Forces and potentials from energy bounds for ¹A₁, ³B₂ and ¹B₂ in Li₂He⁶⁺ (equilateral triangle, R = 1 bohr)

Two electrons move in the continuum around fixed nuclei: Li(1), Li(2) and He form an equilateral triangle of side R, where R = 1. In atomic units Ĥ = h₁ + h₂ + 1/r₁₂, with h = −∇²/2 − 3/r_Li(1) − 3/r_Li(2) − 2/r_He. Energies omit the nuclear repulsion, 2·6/1 + 9/1 = 21. The point group is C2v, with Li(1) at (0, 0.50, −0.22), Li(2) at (0, −0.50, −0.22) and He at (0, 0, 0.65). In each of the sectors ¹A₁ (totally symmetric), ³B₂ (transforming like y) and ¹B₂, the levels are E₀ ≤ E₁ ≤ …, with each multiplet counted once. What does an enclosure of E₀ prove about the exact state?

Bounds are rounded outwards (lower ones and ρ down, upper ones up), and the factor 2λ + 2c − s is rounded up. Relative widths come from the printed numbers.

Certified lower bounds on the levels of h include −10.463 (1a₁), −8.246 (1b₂), −6.788 (2a₁) and −3.795 (2b₂). Their sums bound the levels of Ĥ, as the repulsion is positive. Bazley's projection, 1/r₁₂ ≥ (Q r₁₂ Q)⁻¹ with Q spanned by the pairs of 37 orbitals, restores part of it:

sector | some low configurations without repulsion | Bazley's E₀ ≥ | Bazley's E₁ ≥
¹A₁ | (1a₁)² −20.926, 1a₁ 2a₁ −17.251, (1b₂)² −16.492 | −19.511 | −16.092
³B₂ | 1a₁ 1b₂ −18.709, 1b₂ 2a₁ −15.034, 1a₁ 2b₂ −14.258 | −17.735 | −14.124
¹B₂ | 1a₁ 1b₂ −18.709, 1b₂ 2a₁ −15.034, 1a₁ 2b₂ −14.258 | −17.024 | −14.061

A normalized ψ of K correlated Gaussians has λ = ⟨Ĥ⟩ and r = (Ĥ − λ)ψ. Even with half its kinetic energy, h is certified to stay above −15.2. So with T the electrons' kinetic energy and any s > 0, Ĥ + c ≥ (T + s)/2 for c = 30.4 + s/2. Given ρ ≤ E₁ and μ ≥ ⟨r|(Ĥ + c)⁻¹|r⟩, the weighted Temple inequality bounds λ − E₀ by ε = μ(ρ + c)/(ρ − λ). Where Bazley's bound on E₀ is closer, ε is the distance to that. The part χ of ψ orthogonal to the exact state lies above ρ and has ⟨χ|Ĥ − E₀|χ⟩ ≤ ε, so ‖χ‖² ≤ b = ε/(ρ − λ) and ⟨χ|T|χ⟩ ≤ τ = 2ε + (2λ + 2c − s)b. By hydrogen's inequality ⟨χ|1/r|χ⟩ ≤ ‖χ‖‖∇χ‖, its 1/r₁₂ is at most √(bτ), and its Σ1/r over both electrons twice that. For an operator A ≥ 0, √⟨A⟩ obeys the triangle inequality, so the exact mean lies between the two values (√⟨ψ|A|ψ⟩ ± √⟨χ|A|χ⟩)², once the larger is divided by 1 − b. Each step is rounded outwards, with μ covering the rounding of λ, and each ± has one more unit in its last digit for the rounding of the root before it.

¹A₁ has ρ = −16.092, s = 5 and c = 32.9. Some smaller bases give:

K | λ | μ | ε | b | τ | √(T in ψ) ± √τ | exact T
32 | −19.4346 | 0.00322 | 0.0162 | 0.00485 | 0.139 | 2.785 ± 0.374 | [5.8, 10.1]
64 | −19.43577 | 0.000392 | 0.00198 | 0.000593 | 0.0170 | 2.785 ± 0.132 | [7.0, 8.6]
128 | −19.435903 | 4.22×10⁻⁵ | 0.000213 | 6.37×10⁻⁵ | 0.00183 | 2.7851 ± 0.0429 | [7.51, 8.00]

At K = 256 (71 s), λ = −19.4359163 and μ = 5.41×10⁻⁶. Rounding up, ε = 0.0000272, b = 0.0000272/3.3439163 = 8.14×10⁻⁶, τ = 2·0.0000272 + 21.93·8.14×10⁻⁶ = 0.000233 and √(bτ) = 4.36×10⁻⁵.

A | mean in ψ | its root ± √(bound in χ) | exact mean | relative width
T | 7.75706 | 2.7851 ± 0.0154 | [7.67, 7.85] | 2.3%
1/r₁₂ | 1.388312 | 1.17827 ± 0.00662 | [1.372, 1.404] | 2.3%
Σ1/r_Li(1) | 3.916132 | 1.97892 ± 0.00935 | [3.879, 3.954] | 1.9%
Σ1/r_He | 2.542246 | 1.59444 ± 0.00935 | [2.512, 2.573] | 2.4%

³B₂ has ρ = −14.124, s = 5 and c = 32.9. Some smaller bases give:

K | λ | μ | ε | b | τ | √(T in ψ) ± √τ | exact T
32 | −17.7142 | 0.00195 | 0.0102 | 0.00285 | 0.0928 | 3.254 ± 0.306 | [8.6, 12.8]
64 | −17.71499 | 0.000215 | 0.00113 | 0.000315 | 0.0103 | 3.254 ± 0.103 | [9.9, 11.3]
128 | −17.715070 | 3.06×10⁻⁵ | 0.000160 | 4.46×10⁻⁵ | 0.00146 | 3.2545 ± 0.0384 | [10.34, 10.85]

At K = 256 (78 s), λ = −17.7150797 and μ = 4.46×10⁻⁶. Rounding up, ε = 0.0000234, b = 0.0000234/3.5910797 = 6.52×10⁻⁶, τ = 2·0.0000234 + 25.37·6.52×10⁻⁶ = 0.000213 and √(bτ) = 3.73×10⁻⁵.

A | mean in ψ | its root ± √(bound in χ) | exact mean | relative width
T | 10.59154 | 3.2545 ± 0.0147 | [10.49, 10.69] | 1.9%
1/r₁₂ | 0.972367 | 0.98609 ± 0.00612 | [0.960, 0.985] | 2.6%
Σ1/r_Li(1) | 4.135855 | 2.03368 ± 0.00865 | [4.100, 4.172] | 1.7%
Σ1/r_He | 2.231929 | 1.49396 ± 0.00865 | [2.206, 2.258] | 2.3%

¹B₂ has ρ = −14.061, s = 5 and c = 32.9. Some smaller bases give:

K | λ | μ | ε | b | τ | √(T in ψ) ± √τ | exact T
32 | −16.8739 | 0.00358 | 0.0240 | 0.00854 | 0.280 | 3.085 ± 0.531 | [6.5, 13.2]
64 | −16.87523 | 0.000465 | 0.00312 | 0.00111 | 0.0363 | 3.085 ± 0.192 | [8.3, 10.8]
128 | −16.875383 | 5.56×10⁻⁵ | 0.000373 | 0.000133 | 0.00435 | 3.0849 ± 0.0661 | [9.11, 9.94]

At K = 256 (75 s), λ = −16.8754009 and μ = 6.68×10⁻⁶. Rounding up, ε = 0.0000448, b = 0.0000448/2.8144009 = 1.60×10⁻⁵, τ = 2·0.0000448 + 27.05·1.60×10⁻⁵ = 0.000523 and √(bτ) = 9.15×10⁻⁵.

A | mean in ψ | its root ± √(bound in χ) | exact mean | relative width
T | 9.51659 | 3.0849 ± 0.0230 | [9.37, 9.66] | 3.0%
1/r₁₂ | 1.692299 | 1.30088 ± 0.00958 | [1.667, 1.718] | 3.0%
Σ1/r_Li(1) | 3.90090 | 1.9751 ± 0.0137 | [3.84, 3.96] | 3.1%
Σ1/r_He | 2.33944 | 1.5295 ± 0.0137 | [2.297, 2.382] | 3.6%

The total energy E is E₀ ∈ [λ − ε, λ] plus the centres' own 21. The virial theorem gives the force on a uniform stretch, −R dE/dR = E + ⟨T⟩:

state | E | E + ⟨T⟩ | dE/dR | the frame tends to
¹A₁ | [1.5640, 1.5641] | [9.2340, 9.4141] | [−9.42, −9.23] | expand
³B₂ | [3.2848, 3.2850] | [13.7748, 13.9750] | [−13.98, −13.77] | expand
¹B₂ | [4.1245, 4.1246] | [13.4945, 13.7846] | [−13.79, −13.49] | expand

The exact means are ordered (with overlapping ones in braces) as follows.
T: ¹A₁ < ¹B₂ < ³B₂
1/r₁₂: ³B₂ < ¹A₁ < ¹B₂
Σ1/r_Li(1): {¹B₂, ¹A₁} < ³B₂
Σ1/r_He: ³B₂ < ¹B₂ < ¹A₁